Density-matrix bounds for singlet BeO as its bond stretches, (8e, 8o)

The bond length is set to r = 1.1, 1.34, 1.6, 1.9, 2.3, 2.7 and 3.4 Å. At each point H is the Coulomb Hamiltonian of 8 electrons in the 8 natural orbitals of a ¹A₁ CASSCF/cc-pVDZ solution, with 2 inner orbitals (2 a₁) kept full. This finite model is defined by its integrals in double precision, and its lower bounds say nothing about the continuum.

Orbitals at 1.34 Å (C2v labels; main atomic weights; outer means beyond the valence shells):
1 (a₁): O 2sσ
2 (a₁): O 2pσ
3 (b₁), 4 (b₂): π; O 2p 86%, Be 2p 13%
5 (b₁), 6 (b₂): π*; Be 2p 67%, O 2p 11%, non-valence 22%
7 (a₁): partly outer σ
8 (a₁): partly outer O sσ

E(r) is H's lowest singlet eigenvalue, in millihartree (mEh) from −89.405 hartree. The correlation energy will mean its depth below the restricted Hartree–Fock solution of H that is reached from Φ, the closed-shell determinant of these orbitals with most weight in that state. How do the lower bounds hold up along this path, and do MP2 or coupled cluster fall below them?

Energy bounds are rounded outwards (lower ones down, upper ones up), and MP2, CCSD and CCSD(T) energies towards E. The bounds' gaps, and the percentages that follow, come from the printed numbers.

⟨H⟩ is linear in the one- and two-electron density matrices (the moments), so its minimum under conditions that every state obeys is a lower bound, here certified in interval arithmetic. The minimizing moments are called the optimum. With annihilators a, occupations n = a†a and their total N, ⟨B†B⟩ ≥ 0 for any linear combination B of monomials aa (D), a†a† (Q) or a†a (G). For aaa (T1) or a†aa (T2), the three-electron terms cancel in ⟨B†B + BB†⟩ ≥ 0. The moments are spin-invariant, and obey the sum rules ⟨X(N − 8)⟩ = ⟨XS_z⟩ = 0 for X = 1 or a†a.

Full CI gives the trial state Ψ (¹A₁), which is numerically exact, so the gaps below are the lower bounds' own slack.
r | natural occupations | weight of Φ | correlation energy | E ≤
1.1 Å | 1.99 1.98 1.97 1.97 0.04 0.04 0.02 0.01 | 0.95 | 141 | −73.376
1.34 Å | 1.99 1.97 1.95 1.95 0.05 0.05 0.03 0.01 | 0.93 | 163 | −163.158
1.6 Å | 1.99 1.94 1.94 1.94 0.07 0.06 0.06 0.01 | 0.91 | 185 | −128.116
1.9 Å | 1.99 1.94 1.94 1.85 0.16 0.06 0.06 0.01 | 0.87 | 190 | −59.038
2.3 Å | 1.99 1.97 1.97 1.67 0.34 0.03 0.03 0.01 | 0.80 | 160 | 13.505
2.7 Å | 1.99 1.97 1.93 1.93 0.15 0.02 0.02 0.01 | 0.90 | 102 | 59.468
3.4 Å | 2.00 1.99 1.84 1.84 0.29 0.01 0.01 0.01 | 0.84 | 92.6 | 73.485

Lower bounds, with each gap as a share of the correlation energy:
r | DQ | DQG | DQG+T1 | DQG+T1+T2
1.1 Å | −1023 (673%) | −83.54 (7.2%) | −77.61 (3.0%) | −73.890 (0.36%)
1.34 Å | −1241 (661%) | −174.33 (6.9%) | −168.87 (3.5%) | −163.967 (0.50%)
1.6 Å | −1340 (655%) | −141.36 (7.2%) | −136.00 (4.3%) | −129.422 (0.71%)
1.9 Å | −1324 (666%) | −78.46 (10%) | −69.51 (5.5%) | −60.480 (0.76%)
2.3 Å | −1075 (680%) | −11.5 (16%) | 1.10 (7.8%) | 12.708 (0.50%)
2.7 Å | −750 (794%) | 45.44 (14%) | 51.87 (7.4%) | 59.008 (0.45%)
3.4 Å | −633 (763%) | 62.64 (12%) | 66.64 (7.4%) | 73.167 (0.34%)
mean seconds | 0.2 | 0.4 | 0.7 | 4.0

Next is the DQG optimum, uncertified. An eigenvalue is the least value of a condition's mean square over B with coefficients of norm 1 (– if above −10⁻⁵). At 2.3 Å and 3.4 Å another singlet is so close that the optimum may resemble a mixture of states.
r | DQG gap | largest difference from Ψ's occupations | T1 eigenvalue | T2 eigenvalue | gap closed by T1
1.1 Å | 10.164 | 0.0037 | −0.0052 | −0.0068 | 58%
1.34 Å | 11.172 | 0.0050 | −0.0057 | −0.0075 | 49%
1.6 Å | 13.244 | 0.0096 | −0.0057 | −0.0080 | 40%
1.9 Å | 19.422 | 0.039 | −0.013 | −0.020 | 46%
2.3 Å | 25.005 | 0.31 | −0.013 | −0.018 | 50%
2.7 Å | 14.028 | 0.024 | −0.0056 | −0.014 | 46%
3.4 Å | 10.845 | 0.082 | −0.0045 | −0.0078 | 37%

At 1.34 Å, Ψ has the leading weights |22220000⟩ 0.934, |22111100⟩ 0.012, |21121010⟩ 0.0089 (digits are occupations of that point's natural orbitals, in order). The DQG optimum violates T2, for example on orbitals 1 [O 2sσ], 2 [O 2pσ], 7 [partly outer σ] and 8 [partly outer O sσ]. Take B₁ = a†₁↓a₈↑a₂↓ and B₂ = a†₁↓a₇↓a₁↑ (braces are anticommutators).
rounded mean of | Ψ | DQG
{B₁†, B₁} = (1−n₁↓)n₂↓n₈↑ + n₁↓(1−n₂↓)(1−n₈↑) = n₁↓ − n₁↓n₂↓ − n₁↓n₈↑ + n₂↓n₈↑ | 0.0168 | 0.0150
{B₂†, B₂} = n₁↑(1−n₁↓)n₇↓ + (1−n₁↑)n₁↓(1−n₇↓) | 0.0045 | 0.0012
{B₁†, B₂} = [(1−n₁↓) + n₁↓]a†₂↓a†₈↑a₇↓a₁↑ = a†₂↓a†₈↑a₇↓a₁↑ | 0.0056 | 0.0058
In the last column the cross term's size exceeds the Cauchy–Schwarz limit √(0.0150×0.0012) = 0.0042. For B = B₁ − 2B₂, ⟨B†B + BB†⟩ = 0.0150 + 4×0.0012 − 4×0.0058 = −0.0034, against 0.0124 in Ψ. Alone, this 2×2 block gives E ≥ −174.27, closing 0.5% of the gap.

That optimum also violates T1, for example on orbitals 2 [O 2pσ], 7 [partly outer σ] and 8 [partly outer O sσ]. Take B₁ = a₈↓a₈↑a₇↑ and B₂ = a₇↑a₂↓a₂↑.
rounded mean of | Ψ | DQG
{B₁†, B₁} = n₇↑n₈↑n₈↓ + (1−n₇↑)(1−n₈↑)(1−n₈↓) = 1 − n₇↑ − n₈↑ − n₈↓ + n₇↑n₈↑ + n₇↑n₈↓ + n₈↑n₈↓ | 0.9734 | 0.9753
{B₂†, B₂} = n₂↑n₂↓n₇↑ + (1−n₂↑)(1−n₂↓)(1−n₇↑) | 0.0014 | −0.0002
{B₁†, B₂} = [n₇↑ + (1−n₇↑)]a†₈↑a†₈↓a₂↓a₂↑ = a†₈↑a†₈↓a₂↓a₂↑ | −0.0147 | −0.0327
The last column's −0.0002 for B₂ is already impossible, and the cross term makes it worse. For B = B₁ + 18B₂, ⟨B†B + BB†⟩ = 0.9753 − 324×0.0002 − 36×0.0327 = −0.2667, against 0.8978 in Ψ. Alone, this 2×2 block gives E ≥ −174.28, closing 0.4% of the gap.

At 2.3 Å, where the DQG gap is largest in mEh, Ψ has the leading weights |22220000⟩ 0.804, |22202000⟩ 0.151, |21120110⟩ 0.0064. The DQG optimum violates T2, for example on orbitals 3 [O 2pπ] and 6, 7 [partly outer O pπ]. For B = a†₆↑a₇↑a₃↑, {B†, B} = n₃↑(1−n₆↑)n₇↑ + (1−n₃↑)n₆↑(1−n₇↑) = n₆↑ − n₃↑n₆↑ + n₃↑n₇↑ − n₆↑n₇↑ has the mean 0.001 in Ψ, but −0.006 in that optimum. Alone, this inequality gives E ≥ −10.9, closing 2.4% of the gap.

That optimum also violates T1, for example on orbitals 1 [O 2sσ], 4 [σ], 5 [σ*] and 8 [partly outer σ]. Take B₁ = a₈↑a₄↑a₁↑ and B₂ = a₈↑a₅↑a₄↑.
rounded mean of | Ψ | DQG
{B₁†, B₁} = n₁↑n₄↑n₈↑ + (1−n₁↑)(1−n₄↑)(1−n₈↑) = 1 − n₁↑ − n₄↑ − n₈↑ + n₁↑n₄↑ + n₁↑n₈↑ + n₄↑n₈↑ | 0.0014 | 0.0029
{B₂†, B₂} = n₄↑n₅↑n₈↑ + (1−n₄↑)(1−n₅↑)(1−n₈↑) | 0.0007 | 0.0008
{B₁†, B₂} = −[n₄↑n₈↑ − (1−n₄↑)(1−n₈↑)]a†₁↑a₅↑ = (1 − n₄↑ − n₈↑)a†₁↑a₅↑ | 0.0001 | 0.0057
In the last column the cross term's size exceeds the Cauchy–Schwarz limit √(0.0029×0.0008) = 0.0015. For B = B₁ − B₂, ⟨B†B + BB†⟩ = 0.0029 + 0.0008 − 2×0.0057 = −0.0077, against 0.0019 in Ψ. Alone, this 2×2 block gives E ≥ −11.3, closing 0.8% of the gap.

At 3.4 Å, Ψ has the leading weights |22220000⟩ 0.839, |22022000⟩ 0.071, |22202000⟩ 0.071. The DQG optimum violates T1, for example on orbitals 2 [O 2sσ], 5 [O 2pσ] and 8 [outer O sσ]. For B = a₈↑a₅↓a₂↑, {B†, B} = n₂↑n₅↓n₈↑ + (1−n₂↑)(1−n₅↓)(1−n₈↑) = 1 − n₂↑ − n₅↓ − n₈↑ + n₂↑n₅↓ + n₂↑n₈↑ + n₅↓n₈↑ has the mean 0.001 in Ψ, but −0.003 in that optimum. Alone, this inequality, the better of two tried, gives E ≥ 63.05, closing 3.8% of the gap.

MP2, CCSD (iterated from the CISD amplitudes) and CCSD(T) are floating-point values for the same H, on the restricted Hartree–Fock solution that Φ relaxes to. A value below a lower bound is marked with the first rung that shows it. Unmarked values lie above E.
r | HOMO–LUMO gap (hartree) | MP2 | CCSD | CCSD(T)
1.1 Å | 1.15 | −77.5 < DQG+T1+T2 | −72.08 | −72.34
1.34 Å | 0.98 | −176.4 < DQG | −160.9 | −161.44
1.6 Å | 0.77 | −155.5 < DQG | −123.6 | −125.6
1.9 Å | 0.49 | −66.0 < DQG+T1+T2 | −52.3 | −57.63
2.3 Å | 0.33 | 47.1 | 23.5 | 9.7 < DQG+T1+T2
2.7 Å | 0.39 | 82.3 | 61.9 | 59.82
3.4 Å | 0.36 | 98.4 | 74.77 | 74.13
MP2 is below this H's exact energy at 1.1 Å, 1.34 Å, 1.6 Å and 1.9 Å, at 1.6 Å by at least −129.422 − (−155.5) = 26.078 mEh (14% of the correlation energy). CCSD(T) is below this H's exact energy at 2.3 Å, by at least 12.708 − 9.7 = 3.008 mEh (1.9% of the correlation energy).

One point's lower bound and another's upper bound enclose E(3.4 Å) − E(1.34 Å), which the trial energies put at 236.643.
conditions | at least | at most | width over that
DQG | 62.64 − (−163.158) = 225.798 | 73.485 − (−174.33) = 247.815 | 9.3%
DQG+T1 | 66.64 − (−163.158) = 229.798 | 73.485 − (−168.87) = 242.355 | 5.3%
DQG+T1+T2 | 73.167 − (−163.158) = 236.325 | 73.485 − (−163.967) = 237.452 | 0.48%
DQG proves that 1.34 Å is the lowest of these points in this orbital space, whereas DQ cannot rule out 1.1 Å, 1.6 Å, 1.9 Å, 2.3 Å, 2.7 Å or 3.4 Å.